Magnetization curves of an Ising model on the square-octagon lattice, with J₁, J₂, J₃ and J₅

The infinite square-octagon lattice consists of the integer points (x, y) with exactly one coordinate divisible by 3, with metric R² = x² + y². Each site has a spin σ = ±1, and H = Σ J σᵢσⱼ, counting each pair once, with couplings labelled by symmetry class.

class | R² | example | pairs per site
1 | 1 | (1,0) to (2,0) | 1/2
2 | 2 | (1,0) to (0,1) | 1
3 | 4 | (−1,0) to (1,0) | 1/2
5 | 8 | (2,0) to (0,2) | 1

Bound the least energy per site E₀ at each magnetization M from 0 to 1, for (J₁, J₂, J₃, J₅) = (6, 5, 1, 2), (10, −3, 4, −2), (12, 8, 1, −6), (12, 8, 4, −3) and (20, −9, −1, 2).

With spatial averages M = ⟨σ⟩ and C = ⟨σᵢσⱼ⟩, the energy per site is E = (1/2)J₁C₁ + J₂C₂ + (1/2)J₃C₃ + J₅C₅. An inequality that holds in every state of a small cluster can be averaged over all the cluster's symmetry images. That makes it a linear constraint on these moments in any configuration, periodic or not. Below, a, b, c, … are the values on a cluster's sites, in order, and brackets give the classes of their pairs. Coexisting domains of two structures attain the chord between their points (M, E). Kanamori's method proves a chord to be E₀ by writing E minus the chord as a sum of nonnegative terms.

For (6, 5, 1, 2), E = 3C₁ + 5C₂ + (1/2)C₃ + 2C₅. A search of periodic cells suggests these structures, with moments (M, C₁, C₂, C₃, C₅):
I: σ = −1 only where 3x + y ≡ 0, 1, 5 mod 6 (8-site cell); (0, −1, −1, 1, −1); E = −19/2
II: σ = −1 only where x ≡ 2 mod 3 (4-site cell); (1/2, 0, 0, 0, 0); E = 0
III: σ = +1 everywhere; (1, 1, 1, 1, 1); E = 21/2

On the pair a (2,0), b (0,2) [in class 5], L₁ = ⟨(1−a)(1−b)⟩ = 1 − 2M + C₅ ≥ 0.
On (1,0), (0,1) [in class 2], L₂ = ⟨(1−a)(1−b)⟩ = 1 − 2M + C₂ ≥ 0.
On (1,0), (2,0) [in class 1], L₃ = ⟨(1−a)(1−b)⟩ = 1 − 2M + C₁ ≥ 0.
On the square a (0,−1), b (−1,0), c (1,0), d (0,1) [ab, ac, bd, cd in class 2; ad, bc in 3], ⟨(a+b+c+d−1)²⟩ = 5 − 8M + 8C₂ + 4C₃ ≥ 1, as the sum is odd, so L₄ = 1 − 2M + 2C₂ + C₃ ≥ 0.
Chord I–II is exact, as E − (19M − 19/2) = 2L₁ + 4L₂ + 3L₃ + (1/2)L₄ ≥ 0.
On (−1,0), (1,0) [in class 3], L₅ = ⟨(1−a)(1−b)⟩ = 1 − 2M + C₃ ≥ 0.
Chord II–III is exact, as E − (21M − 21/2) = 2L₁ + 5L₂ + 3L₃ + (1/2)L₅ ≥ 0.

So in a field, with energy E − hM, M = 0 for 0 < h < 19, M = 1/2 for 19 < h < 21 and M = 1 for h > 21. A linear program at fixed M also bounds E₀, starting from the range that the one-site moment leaves each term alone (Fréchet's inequalities). The table gives its bound at the M of I and II as larger clusters are admitted, and the worst gap there, relative to the 19/2 by which I beats a random arrangement with the same M, which has E = 0.

M | 0 | 1/2 | gap
each term alone (Fréchet) | −21/2 | 0 | 11%
plus L on ≤ 4 sites | −19/2 | 0 | 0

For (10, −3, 4, −2), E = 5C₁ − 3C₂ + 2C₃ − 2C₅. The candidates are:
IV: σ = −1 only where x + y ≡ 0 mod 2 (8-site cell); (0, −1, 1, 1, 1); E = −8
V: σ = −1 only where x − y ≡ 1, 5 mod 9 (12-site cell); (1/3, −1/3, 1/3, −1/3, 1); E = −16/3
III: M = 1, E = 2

On (−1,0), (1,0), (0,1) [ac, bc in 2; ab in 3], (a+b−c)² ≥ 1 gives L₆ = 1 − 2C₂ + C₃ ≥ 0.
On a (−2,0), b (0,2), c (2,0), d (1,0), e (−1,0) [cd, ea in 1; de in 3; ab, bc in 5], one of a = b, b = c, c ≠ d, d ≠ e, e ≠ a must fail. Their failure rates obey 2(1 − C₅)/2 + 2(1 + C₁)/2 + (1 + C₃)/2 ≥ 1, or L₇ = 3 + 2C₁ + C₃ − 2C₅ ≥ 0.
Chord IV–V is exact, as E − (8M − 8) = 4L₃ + (3/2)L₆ + (1/2)L₇ + (1 − C₅) ≥ 0.
Chord V–III is exact, as E − (11M − 9) = 5L₃ + (1/2)L₅ + (3/2)L₆ + 2(1 − C₅) ≥ 0.
So M = 0 for 0 < h < 8, M = 1/3 for 8 < h < 11 and M = 1 for h > 11. At M = 0 the linear program's bound, with Fréchet's inequalities always kept, drops from −8 to −10 without L₆ and −9 without L₇. No other single L matters there.

For (12, 8, 1, −6), E = 6C₁ + 8C₂ + (1/2)C₃ − 6C₅. The candidates are:
VI: σ = −1 only where y ≡ 0 mod 2 (8-site cell); (0, 0, −1, 1, 1); E = −27/2
VII: σ = −1 only where 9x + y ≡ 0, 1, 2, 3, 5, 16 mod 18 (24-site cell); (1/3, 0, −1/3, 1/3, 1); E = −17/2
VIII: σ = −1 only where 2x + 3y ≡ 0, 2, 10 mod 12 (16-site cell); (1/2, 0, 0, 1/2, 1); E = −23/4
IX: σ = −1 only at (4,0), (0,1), (2,3), (0,5), with periods (6,−3), (3,6) (20-site cell); (3/5, 1/5, 1/5, 1/5, 1); E = −31/10
III: M = 1, E = 17/2

On a (1,0), b (2,0), c (0,1), d (3,1), e (0,2), f (3,2), add these lines, whose means follow the arrows:
  −(a + b + c + d) → −4M
  2ab + ce + df → 4C₁
  ac + bd → 2C₂
  −2(af + be) → −4C₅
  cd − ef → 0, in a further class 6′, with R² = 9
Over 2⁶ states the least sum is −6, so L₈ = 3 − 2M + 2C₁ + C₂ − 2C₅ ≥ 0.
Chord VI–VII is exact, as E − (15M − 27/2) = 4L₂ + (1/2)L₄ + 3L₈ ≥ 0.
On a (0,−1), b (−1,0), c (1,0), d (2,0), e (0,1), f (0,2), add:
  −(d + f) − 2(a + b + c + e) → −10M
  2(cd + ef) → 4C₁
  ab + ac + be + ce → 4C₂
  ae + bc → 2C₃
  −3df → −3C₅
  ad + bf − (cf + de) → 0, in a further class 4, with R² = 5
Over 2⁶ states the least sum is −7, so L₉ = 7 − 10M + 4C₁ + 4C₂ + 2C₃ − 3C₅ ≥ 0.
Chord VII–VIII is exact, as E − ((33/2)M − 14) = (9/2)L₂ + (5/2)L₈ + (1/4)L₉ + (1/4)(1 − C₅) ≥ 0.
Chord VIII–IX is exact, as E − ((53/2)M − 19) = 7L₂ + 5L₃ + (1/4)L₉ + (21/4)(1 − C₅) ≥ 0.
Chord IX–III is exact, as E − (29M − 41/2) = 8L₂ + 6L₃ + (1/2)L₅ + 6(1 − C₅) ≥ 0.
So M = 0 for 0 < h < 15, M = 1/3 for 15 < h < 33/2, M = 1/2 for 33/2 < h < 53/2, M = 3/5 for 53/2 < h < 29 and M = 1 for h > 29. At M = 0 the linear program's bound drops from −27/2 to −14 without L₄ and −33/2 without L₈. No other single L matters there.

For (12, 8, 4, −3), E = 6C₁ + 8C₂ + 2C₃ − 3C₅. The candidates are:
I: M = 0, E = −9
X: σ = −1 only where 2x + 3y ≡ 0, 2 mod 6 (8-site cell); (1/4, −1/2, −1/2, 1/2, 1/2); E = −15/2
IX: M = 3/5, E = 1/5
III: M = 1, E = 13

On a (2,0), b (0,2), c (0,1), d (1,0) [bc, da in 1; cd in 2; ab in 5], one of a = b, b ≠ c, c ≠ d, d ≠ a must fail. Their failure rates obey (1 − C₅)/2 + 2(1 + C₁)/2 + (1 + C₂)/2 ≥ 1, or L₁₀ = 2 + 2C₁ + C₂ − C₅ ≥ 0.
Chord I–X is exact, as E − (6M − 9) = L₂ + 2L₄ + 3L₁₀ ≥ 0.
Chord X–IX is exact, as E − (22M − 13) = 4L₂ + 2L₃ + L₉ ≥ 0.
Chord IX–III is exact, as E − (32M − 19) = 8L₂ + 6L₃ + 2L₅ + 3(1 − C₅) ≥ 0.
So M = 0 for 0 < h < 6, M = 1/4 for 6 < h < 22, M = 3/5 for 22 < h < 32 and M = 1 for h > 32. At M = 0 the linear program's bound drops from −9 to −13 without L₄ and −12 without L₁₀. No other single L matters there.

For (20, −9, −1, 2), E = 10C₁ − 9C₂ − (1/2)C₃ + 2C₅. The candidates are:
IV: M = 0, E = −35/2
XI: σ = −1 only at (0,−1), (−1,0), (1,0), (0,1), with periods (6,0), (0,6) (16-site cell); (1/2, 0, 1, 1, 0); E = −19/2
III: M = 1, E = 5/2

On the sites of L₈, add:
  −(a + b + e + f) → −4M
  2ab + ce + df → 4C₁
  −2(ac + bd) → −4C₂
  af + be → 2C₅
  ef − cd → 0, in class 6′
Over 2⁶ states the least sum is −6, so L₁₁ = 3 − 2M + 2C₁ − 2C₂ + C₅ ≥ 0.
Chord IV–XI is exact, as E − (16M − 35/2) = 6L₃ + 2L₁₁ + 5(1 − C₂) + (1/2)(1 − C₃) ≥ 0.
Chord XI–III is exact, as E − (24M − 43/2) = 2L₁ + 10L₃ + 9(1 − C₂) + (1/2)(1 − C₃) ≥ 0.
So M = 0 for 0 < h < 16, M = 1/2 for 16 < h < 24 and M = 1 for h > 24. At M = 0 the linear program's bound drops from −35/2 to −43/2 without L₁₁. No other single L matters there.

The searches whose results were kept took 0.2 s, with candidate clusters and inequalities already listed.